A one-dimensional mixture of three Bose gases and one Fermi gas with contact repulsion

Spinless particles fill an infinite line, with ħ = 1, total density 1 and pair potentials λc δ(x − x′). We bound the ground-state energy per particle, E, at λ = 0.02, 0.2, 1 and 2.

Species | Density | Mass | c with A | c with B | c with C | c with D
A (boson) | 0.1 | 1 | 8 | 1 | 0 | 3
B (boson) | 0.5 | 1 | 1 | 4 | 4 | 0
C (boson) | 0.1 | 1 | 0 | 4 | 8 | 1
D (fermion) | 0.3 | 1 | 3 | 0 | 1 | –

Bounds on E and e(γ) are rounded outwards (lower ones down, upper ones up). Gaps come from the printed numbers.

A Lieb–Liniger gas of density n, inverse mass μ and coupling g has the energy density μn³e(γ)/2, with γ = g/(μn). Here e rises from γ at weak coupling to π²/3, and is enclosed from its integral equation, at the unrounded γ. The lowest state of any symmetry is bosonic, so this is a lower bound for any set of species that share μ and g. Split H into such pieces, where the μ's of those that hold a species add to at most its 1/mass, and the g's of those that hold a pair to at most its λc. The pieces' energies add to a lower bound. Like fermions never meet, so their coupling counts as ∞.

λ | Piece | n | μ | g | γ | e(γ) ≥ | Energy
0.02 | AB | 0.6 | 0.28 | 0.02 | 0.119 | 0.10253 | 0.003101
0.02 | AD | 0.4 | 0.019 | 0.06 | 7.89 | 2.1361 | 0.001299
0.02 | BC | 0.6 | 0.716 | 0.06 | 0.140 | 0.11877 | 0.009184
0.02 | CD | 0.4 | 0.0063 | 0.02 | 7.94 | 2.1402 | 0.000431
0.02 | A | 0.1 | 0.701 | 0.08 | 1.14 | 0.70640 | 0.000248
0.02 | C | 0.1 | 0.2777 | 0.08 | 2.88 | 1.3202 | 0.000183
0.02 | D | 0.3 | 0.9747 | ∞ | ∞ | 3.2898 | 0.043289
So E ≥ 0.05773. Unused coupling: BC 0.02.
0.2 | AB | 0.6 | 0.26 | 0.2 | 1.28 | 0.7699 | 0.02162
0.2 | AD | 0.4 | 0.18 | 0.6 | 8.33 | 2.177 | 0.01254
0.2 | BC | 0.6 | 0.74 | 0.6 | 1.35 | 0.8000 | 0.06394
0.2 | CD | 0.4 | 0.058 | 0.2 | 8.62 | 2.202 | 0.00409
0.2 | A | 0.1 | 0.56 | 0.8 | 14.3 | 2.543 | 0.00071
0.2 | C | 0.1 | 0.202 | 0.8 | 39.6 | 2.982 | 0.00030
0.2 | D | 0.3 | 0.762 | ∞ | ∞ | 3.289 | 0.03383
So E ≥ 0.1370. Unused coupling: BC 0.2.
1 | AB | 0.6 | 0.24 | 0.994 | 6.90 | 2.031 | 0.05264
1 | AD | 0.4 | 0.76 | 3 | 9.87 | 2.301 | 0.05596
1 | BC | 0.6 | 0.76 | 3.006 | 6.59 | 1.994 | 0.16367
1 | CD | 0.4 | 0.238 | 1 | 10.5 | 2.345 | 0.01786
1 | C | 0.1 | 0.002 | 3.994 | 20000 | 3.288 | 3×10⁻⁶
1 | D | 0.3 | 0.002 | ∞ | ∞ | 3.289 | 0.00009
So E ≥ 0.2902. Unused coupling: AA 4.006, AB 0.006, BC 0.994.
2 | AB | 0.6 | 0.26 | 1.99 | 12.8 | 2.4739 | 0.06947
2 | AD | 0.4 | 0.74 | 6 | 20.3 | 2.7305 | 0.06466
2 | BC | 0.6 | 0.74 | 6.01 | 13.5 | 2.5107 | 0.20066
2 | CD | 0.4 | 0.257 | 2 | 19.5 | 2.7107 | 0.02229
2 | C | 0.1 | 0.003 | 7.99 | 26600 | 3.2884 | 5×10⁻⁶
2 | D | 0.3 | 0.003 | ∞ | ∞ | 3.2898 | 0.00013
So E ≥ 0.3572. Unused coupling: AA 8.01, AB 0.01, BC 1.99.

From above, a group of species shares one Lieb–Liniger wavefunction, with μ averaged over its particles and g over its pairs. Groups that overlap are independent, and add the mean field λc n n′ for each two of their species. Separate domains divide the line; n is then the density inside one, and its energy is weighted by its share.

λ | Group | Domain (share) | n | μ | g | γ | e(γ) ≤ | Energy
0.02 | A | 1 (1) | 0.1 | 1 | 0.16 | 1.60 | 0.9024 | 0.000451
0.02 | BC | 1 (1) | 0.6 | 1 | 37/450 | 0.137 | 0.1168 | 0.012614
0.02 | D | 1 (1) | 0.3 | 1 | ∞ | ∞ | 3.290 | 0.044415
Mean field adds 0.003400, so E ≤ 0.06088.
0.2 | A | 1 (1) | 0.1 | 1 | 1.6 | 16.0 | 2.609 | 0.00130
0.2 | BC | 1 (1) | 0.6 | 1 | 37/45 | 1.37 | 0.8083 | 0.08730
0.2 | D | 1 (1) | 0.3 | 1 | ∞ | ∞ | 3.290 | 0.04442
Mean field adds 0.03400, so E ≤ 0.1671.
1 | A | 1 (0.2) | 0.5 | 1 | 8 | 16.0 | 2.60858 | 0.032607
1 | C | 1 (0.2) | 0.5 | 1 | 8 | 16.0 | 2.60858 | 0.032607
1 | B | 2 (0.8) | 0.625 | 1 | 4 | 6.40 | 1.97105 | 0.192485
1 | D | 2 (0.8) | 0.375 | 1 | ∞ | ∞ | 3.28987 | 0.069396
So E ≤ 0.3271.
2 | A | 1 (0.2) | 0.5 | 1 | 16 | 32.0 | 2.916 | 0.03645
2 | C | 1 (0.2) | 0.5 | 1 | 16 | 32.0 | 2.916 | 0.03645
2 | B | 2 (0.8) | 0.625 | 1 | 8 | 12.8 | 2.477 | 0.24189
2 | D | 2 (0.8) | 0.375 | 1 | ∞ | ∞ | 3.290 | 0.06940
So E ≤ 0.3842.

Method | λ = 0.02 | λ = 0.2 | λ = 1 | λ = 2
E ≥, pieces of one species (0.03 s per λ) | 0.05372 | 0.1034 | 0.1816 | 0.2106
E ≥, pieces of up to two species (0.08 s) | 0.05773 | 0.1370 | 0.2902 | 0.3572
E ≥, pieces of up to three species (0.08 s) | 0.05773 | 0.1370 | 0.2902 | 0.3572
E ≥, pieces of up to four species (0.09 s) | 0.05773 | 0.1370 | 0.2902 | 0.3572
E ≤, all independent | 0.06113 | 0.1775 | 0.5517 | 0.9507
E ≤, one group | 1.64494 | 1.6450 | 1.6450 | 1.6450
E ≤, all apart | 0.16528 | 0.5083 | 1.0331 | 1.2601
E ≤, best grouping | 0.06088 | 0.1671 | 0.3271 | 0.3842
best gap/upper bound | 5.2% | 18% | 11% | 7.0%